Inner projections for two particles in a one-dimensional trap, with van der Waals repulsion

Two particles in ℝ have H = ½(p₁² + p₂² + r₁² + r₂²) + V in oscillator units, with V = 30/r⁶ at distance r. E is the second level with odd relative parity (as for polarized fermions) and an unexcited centre of mass.

Bounds are rounded outwards (lower ones down, upper ones up). Gaps come from the printed numbers.

Write the state as f(r) times the free r exp(−r²/4). On f, H = 2 + K + V, and means ⟨…⟩ have the weight r² exp(−r²/2). Here Krᵏ = k rᵏ − k(k + 1) rᵏ⁻², so Kr = −2/r + r, Kr² = −6 + 2r² and Kr³ = −12r + 3r³. Its levels are 0, 2, 4, 6, … ⟨Krᵏ⟩ = 0 and ⟨r⟩ = μ = 2√(2/π) ≈ 1.595769 give ⟨r⁻¹⟩ = (1/2)μ, ⟨r²⟩ = 3, ⟨r³⟩ = 4μ, ⟨r⁴⟩ = 15, ⟨r⁵⟩ = 24μ, ⟨r⁶⟩ = 105, ⟨r⁷⟩ = 192μ, ⟨r⁸⟩ = 945, ⟨r⁹⟩ = 1920μ, ⟨r¹⁰⟩ = 10395, ⟨r¹¹⟩ = 23040μ and ⟨r¹²⟩ = 135135.

Schwarz's inequality gives V ≥ |g⟩⟨g|/⟨g²/V⟩ for any g. Choosing g = (K − ε)f makes this weaker repulsion solvable: it lifts as many of K's levels above ε as the quadratic form G = ⟨fg⟩ + ⟨g²/V⟩ has negative directions. Try f = 1 − (1/3)r², with Kf = 2 − (2/3)r² and 1/V = r⁶/30:
⟨f²⟩ = ⟨1 − (2/3)r² + (1/9)r⁴⟩ = 1 − 2 + 5/3 = 2/3
⟨r⁶f²⟩ = ⟨r⁶ − (2/3)r⁸ + (1/9)r¹⁰⟩ = 105 − 630 + 1155 = 630.
So G = 21(ε − 2)² − (2/3)(ε − 2), negative from 2.000 to 2.032. Hence E − 2 ≥ 2.031.

At ε = 3.63, one of two levels must be lifted:
f = 1 − 2.166r + 1.875r² − 0.4514r³
g = 4.332/r − 14.88 + 11.11338r − 3.05625r² + 0.284382r³
⟨fg⟩ ≈ ⟨4.332/r − 24.263112 + 51.46596r − 56.983296r² + 34.458639r³ − 11.36302r⁴ + 1.9128075r⁵ − 0.12837003r⁶⟩ ≈ −0.3432
⟨g²/V⟩ ≈ ⟨0.6255408r⁴ − 4.297344r⁵ + 10.590024r⁶ − 11.907118r⁷ + 7.2308367r⁸ − 2.5464581r⁹ + 0.52205182r¹⁰ − 0.057942833r¹¹ + 0.0026957707r¹²⟩ ≈ 0.3321.
G ≈ −0.0111 < 0, so E − 2 ≥ 3.63. Bazley's projection on 2, 3, 4, 8 and 16 of K's eigenfunctions gives 2.137, 2.839, 3.561, 3.664 and 3.745.

Building f from the first n of 1, r, r², …, with Rayleigh–Ritz in r², r³, r⁴, …, encloses E − 2. Gaps are relative to V's shift of this level, about 1.77.
n | lower | upper | gap | time
3 | 2.49 | 3.98 | 84% | 10 ms
4 | 3.63 | 3.95 | 18% | 10 ms
6 | 3.726 | 3.795 | 3.9% | 20 ms
8 | 3.741 | 3.786 | 2.5% | 30 ms
12 | 3.7612 | 3.7681 | 0.39% | 60 ms
16 | 3.76466 | 3.76560 | 0.053% | 0.11 s
24 | 3.76511 | 3.76522 | 0.0062% | 0.29 s
So 5.76511 ≤ E ≤ 5.76522.